A lower bound from overlapping impurity models for benzo[e]pyrene in the Hubbard model

The molecule is C₂₀H₁₂, with the SMILES c1ccc2c(c1)c1cccc3ccc4cccc2c4c31. Its 20 carbons, numbered in that order, have one π orbital each, and the 24 bonds are 1–2–3–4–5–6, 7–8–…–20, 1–6, 4–18, 5–7, 7–20, 11–20 and 14–19. The Hamiltonian is H = −t Σ hᵢⱼ + U Σ nᵢ↑nᵢ↓, where hᵢⱼ = Σσ (c†ᵢσ cⱼσ + h.c.) hops along a bond. Here t = 1 and U = 2, so energies are in units of t.

We bound E₀, the lowest energy of this finite lattice model with 20 π electrons, by writing H as small impurity models plus free electrons.

Bounds are rounded outwards (lower ones down, upper ones up). Gaps and their percentages come from the printed numbers.

The Hückel levels are ±2.594, ±2.104, ±2.015, ±1.556, ±1.351, ±1.334, ±1 (twice), ±0.718 and ±0.497, so 20 free electrons close a shell below a gap of 0.994. The best determinant found gives −18.336 and a matrix-product state of bond dimension 320 gives E₀ ≤ −19.536. The difference, 1.200, serves as the correlation energy.

Let P be the spin-summed density matrix of free electrons at a temperature τ. For τ = 0.5, the best of seven tried for single atoms, the chemical potential is 0.00 and the occupations, each rounded from its full value, are 1.99, 1.97 (×2), 1.91, 1.87 (×2), 1.76 (×2), 1.62, 1.46, 0.54, 0.38, 0.24 (×2), 0.13 (×2), 0.09, 0.03 (×2) and 0.01. In P, atom i is tied to just one other orbital, its bath fᵢ ∝ Σ Pᵢⱼcⱼ over j ≠ i. Since 2n↑n↓ = (n − 1)² + (n − 1), we take from H, for each atom, the two-orbital piece (nᵢ − 1)² − vΣσ(c†ᵢσfᵢσ + h.c.), with fᵢ normalized. What remains has no interaction, and the lowest energies of all the parts add up to a lower bound, although the fᵢ overlap. A piece's lowest energy is 0.5 − √(0.25 + 4v²). Below, fᵢ is row i of 100P, rounded and without its smallest entries, for the first of the equivalent atoms; v is tuned; and the slack is the piece's mean in the symmetry-averaged trial state less its bound.

atoms | fᵢ ∝ | v | energy ≥ | slack
1, 2 | 58c₆ + 57c₂ − 15c₄ − 6c₇ + 4c₁₉ + 3c₁₇ | 0.49 | −0.6002 | 0.050
3, 6 | 58c₂ + 52c₄ − 17c₆ − 8c₁₇ − 6c₁₉ − 3c₇ + 3c₁₅ | 0.46 | −0.5471 | 0.052
4, 5 | 52c₃ + 48c₅ + 45c₁₈ − 15c₁ − 11c₂₀ − 6c₈ − 6c₁₆ + 3c₁₀ − 3c₁₄ | 0.53 | −0.6721 | 0.065
7, 18 | 52c₈ + 48c₂₀ + 45c₅ − 15c₁₀ − 11c₁₈ − 6c₁ − 4c₁₄ − 3c₃ − 3c₁₂ + 3c₁₆ | 0.5 | −0.6181 | 0.072
8, 17 | 58c₉ + 52c₇ − 14c₁₁ − 8c₆ − 6c₄ + 4c₁₃ − 4c₁₉ + 3c₂ | 0.42 | −0.4776 | 0.072
9, 16 | 58c₈ + 58c₁₀ − 14c₂₀ − 7c₁₂ − 6c₅ + 3c₁₄ + 3c₁₈ | 0.5 | −0.6181 | 0.054
10, 15 | 58c₉ + 51c₁₁ − 15c₇ − 8c₁₃ + 3c₄ + 3c₆ − 3c₁₉ | 0.38 | −0.4098 | 0.076
11, 14 | 51c₁₀ + 50c₁₂ + 47c₂₀ − 14c₈ − 12c₁₄ − 4c₁₈ − 3c₅ + 3c₁₆ | 0.59 | −0.7816 | 0.063
12, 13 | 60c₁₃ + 50c₁₁ − 14c₁₉ − 8c₁₅ − 7c₉ + 4c₁₇ − 3c₇ | 0.44 | −0.5122 | 0.059
19, 20 | 48c₁₈ + 48c₂₀ + 47c₁₄ − 14c₁₂ − 14c₁₆ − 11c₅ − 6c₃ + 4c₁ − 4c₈ − 3c₁₀ | 0.58 | −0.7632 | 0.059

The 20 pieces add up to at least −12. H's one-body matrix less theirs has eigenvalues e = ±1.3942, ±0.9321, ±0.8934, ±0.5025, ±0.3432, ±0.3401, ±0.0939, ±0.0789, ±0.0014 and ±0.0009, and the remainder is Σ e(n − 1) over those orbitals. With 20 electrons Σ e(n − 1) is at least −9.162, so E₀ ≥ −9.162 − 12 = −21.162. The 20 pieces' slacks add up to 1.244, which is 77% of the 1.626 between this and the upper bound. The pieces take so much hopping that the gap at the Fermi level shrinks from 0.994 to almost nothing in the remainder.

With P unrounded, τ sets how far the baths reach. A piece can also be a bond with its baths (orthogonalized to it and each other), any one-body terms and tuned shares of U. Each bound is found and verified in about 0.1 s for atoms and 1.1 s for bonds, and gaps are shares of the correlation energy.

τ | neighbours' share of Σ Pᵢⱼ², i ≠ j | E₀ ≥ from 20 atoms | gap | E₀ ≥ from 24 bonds | gap
0.1 | 85% | −21.871 | 195% | −20.499 | 80%
0.2 | 87% | −21.661 | 177% | −20.396 | 72%
0.3 | 90% | −21.393 | 155% | −20.297 | 63%
0.5 | 94% | −21.151 | 135% | −20.218 | 57%
0.7 | 97% | −21.210 | 140% | −20.194 | 55%
1 | 99% | −21.461 | 160% | −20.270 | 61%
2 | 99.9% | −21.996 | 205% | −20.517 | 82%

Without baths, the bounds and gaps are −28.337 (733%) for atoms, −25.978 (537%) for bonds, −23.092 (296%) for triples and −21.209 (139%) for connected sets of four. At best, −20.194 ≤ E₀ ≤ −19.536. At other U, the best of those temperatures give:

U | best determinant | E₀ ≤ | τ | E₀ ≥ from atoms | gap | τ | E₀ ≥ from bonds | gap
4 | −11.038 | −13.397 | 1 | −16.549 | 134% | 1 | −14.591 | 51%
8 | −5.865 | −7.510 | 2 | −10.786 | 199% | 2 | −8.627 | 68%